Moment bounds for ions of spin 1 and 3/2 joined by a ligand at 80°

The cluster has seven orbitals and nine electrons, with model parameters in eV:
- ion A: orbitals d₁ and d₂ at ε = −4.4; U = 5, J = 0.8
- ligand L: orbitals x and y at ε = −6; U = 4, J = 1.2
- ion B: orbitals d₁, d₂ and d₃ at ε = −7.8; U = 5, J = 0.8
Each atom has Σ εᵢnᵢ + U Σ nᵢ↑nᵢ↓, plus Kanamori's (U − 5J/2)nᵢnⱼ − 2J Sᵢ·Sⱼ + J(c†ᵢ↑c†ᵢ↓cⱼ↓cⱼ↑ + h.c.) for each pair of its orbitals. The hopping −t Σσ (c†ᵢσ cⱼσ + h.c.) has t = 0.77 for A(d₁)–L(x); t = −0.77 for B(d₁)–L(x); t = 0.92 for A(d₁)–L(y) and B(d₁)–L(y); t = 0.1 for A(d₁)–B(d₁).

E(S) is this finite model's lowest energy with total spin S, measured from −33.8 eV, the rounded minimum without hopping. Do high-degree operators on single atoms or bilinears between atoms give the better lower bound?

Bounds are rounded outwards (lower ones down, upper ones up). Gaps and percentages come from the printed numbers, and those marked ≤ are rounded up.

Writing n(s) for n electrons with spin s, the interacting atoms have these lowest energies at and near their fillings:
- A: 1(1/2) at −4.4; 2(0) at −4.6; 2(1) at −6.2; 3(1/2) at −2.2
- L: 2(0) at −9.2; 2(1) at −11.6; 3(1/2) at −12; 4(0) at −12
- B: 2(0) at −11.4; 2(1) at −13; 3(1/2) at −13.2; 3(3/2) at −15.6; 4(0) at −10; 4(1) at −11.6

Without hopping, a lowest state has 2(1) on A, 4(0) on L and 3(3/2) on B, at −6.2 − 12 − 15.6. With it, numerical eigenvectors give E(1/2) ≤ −0.65699, E(3/2) ≤ −0.65948 and E(5/2) ≤ −0.66360. For certified lower bounds we minimize ⟨H⟩ over symmetric moments that make ⟨X†Y⟩ positive semidefinite for X and Y in one list for the whole cluster, in a state annihilated by Σnᵢ − 9, by the total Sᶻ − S and S⁺, and by operators that lead to an impossible sector. The list always has 1, c, c† and the bilinears within each atom.

One route adds the bilinears between atoms, which gives the D, Q and G conditions. The other makes each interacting atom's density matrix positive, and adds the spin-½ parts of its cubic operators c†cc and quintic ones c†c†ccc, with adjoints, in which just one orbital, a hopping one, appears an odd number of times. For example, with A's orbitals numbered in order, the commutator of c₁↑ with that atom's energy is −4.4c₁↑ + 5n₁↓c₁↑ + 2.6n₂↑c₁↑ + 3.4n₂↓c₁↑ − 0.8S⁻₂c₁↓ + 0.8c†₁↓c₂↓c₂↑. Spin dressing adds Sᶻc↑ + S⁻c↓, with an ion's spin and another atom's hopping electron.

constraints | moments for each S | seconds | E(1/2) ≥ | E(3/2) ≥ | E(5/2) ≥ | gap/|E(3/2)|
atomic density matrices | 211, 211, 211 | 1 | −0.778 | −0.7476 | −0.6655 | 13%
those + cubic | 451, 451, 451 | 1.7 | −0.6967 | −0.6851 | −0.66361 | 3.9%
those + cubic + quintic | 1335, 1335, 1335 | 21 | −0.6935 | −0.6839 | −0.66361 | 3.7%
DQG | 359, 359, 359 | 0.8 | −0.6587 | −0.65950 | −0.66361 | ≤0.01%
DQG + atomic density matrices | 409, 409, 409 | 1.7 | −0.6586 | −0.65950 | −0.66361 | ≤0.01%
both routes | 1453, 1453, 1453 | 28 | −0.6586 | −0.65950 | −0.66361 | ≤0.01%
both + spin dressing | 1807, 1807, 1807 | 64 | −0.65718 | −0.65950 | −0.66361 | ≤0.01%

For the quartet, which hopping takes down to −0.659 eV, DQG ends within 0.02 meV, while the atomic route leaves 24.42 meV. The trial states put the quartet 4.12 meV above the sextet, and the table proves at least 4.1 meV. These are some uncertified optimal moments for S = 3/2, each rounded on its own, where a hop is Σσ (c†c + h.c.).

mean of | first row | with cubic | DQG | last row | trial state, symmetrized
electrons in A(d₁) | 1.000 | 1.035 | 1.069 | 1.069 | 1.069
electrons in A(d₂) | 1.111 | 1.057 | 1.000 | 1.000 | 1.000
electrons in L(x) | 1.899 | 1.935 | 1.942 | 1.942 | 1.942
electrons in L(y) | 1.935 | 1.912 | 1.920 | 1.920 | 1.920
electrons in B(d₁) | 1.000 | 1.058 | 1.069 | 1.069 | 1.069
electrons in B(d₂) | 1.028 | 1.002 | 1.000 | 1.000 | 1.000
spin squared on A | 1.861 | 1.884 | 1.914 | 1.914 | 1.914
spin squared on B | 3.652 | 3.643 | 3.629 | 3.629 | 3.629
hop A(d₁)–L(x) | 0.533 | 0.369 | 0.331 | 0.331 | 0.331
hop A(d₁)–L(y) | 0.283 | 0.411 | 0.382 | 0.382 | 0.382
hop A(d₁)–B(d₁) | 0.782 | 0.078 | 0.029 | 0.029 | 0.029
hop L(x)–B(d₁) | −0.530 | −0.352 | −0.331 | −0.331 | −0.331
spin product of A and B | −0.936 | −0.923 | −0.946 | −0.946 | −0.946

Scaling every hopping changes the comparison as follows, leaving out S = 5/2 (within 1 meV throughout).

S | factor | E(S) ≤ | with cubic | gap | DQG | gap
1/2 | 0.25 | −0.044858 | −0.04519 | 0.74% | −0.044870 | ≤0.03%
1/2 | 0.5 | −0.17578 | −0.1791 | 1.9% | −0.17590 | 0.068%
1/2 | 2 | −2.1947 | −2.523 | 15% | −2.2052 | 0.48%
1/2 | 4 | −8.7534 | −8.930 | 2.0% | −8.7962 | 0.49%
3/2 | 0.25 | −0.044821 | −0.04515 | 0.73% | −0.044822 | ≤0.01%
3/2 | 0.5 | −0.17591 | −0.1786 | 1.5% | −0.17592 | ≤0.01%
3/2 | 2 | −2.21049 | −2.423 | 9.6% | −2.21053 | ≤0.01%
3/2 | 4 | −7.84984 | −8.022 | 2.2% | −7.85070 | 0.011%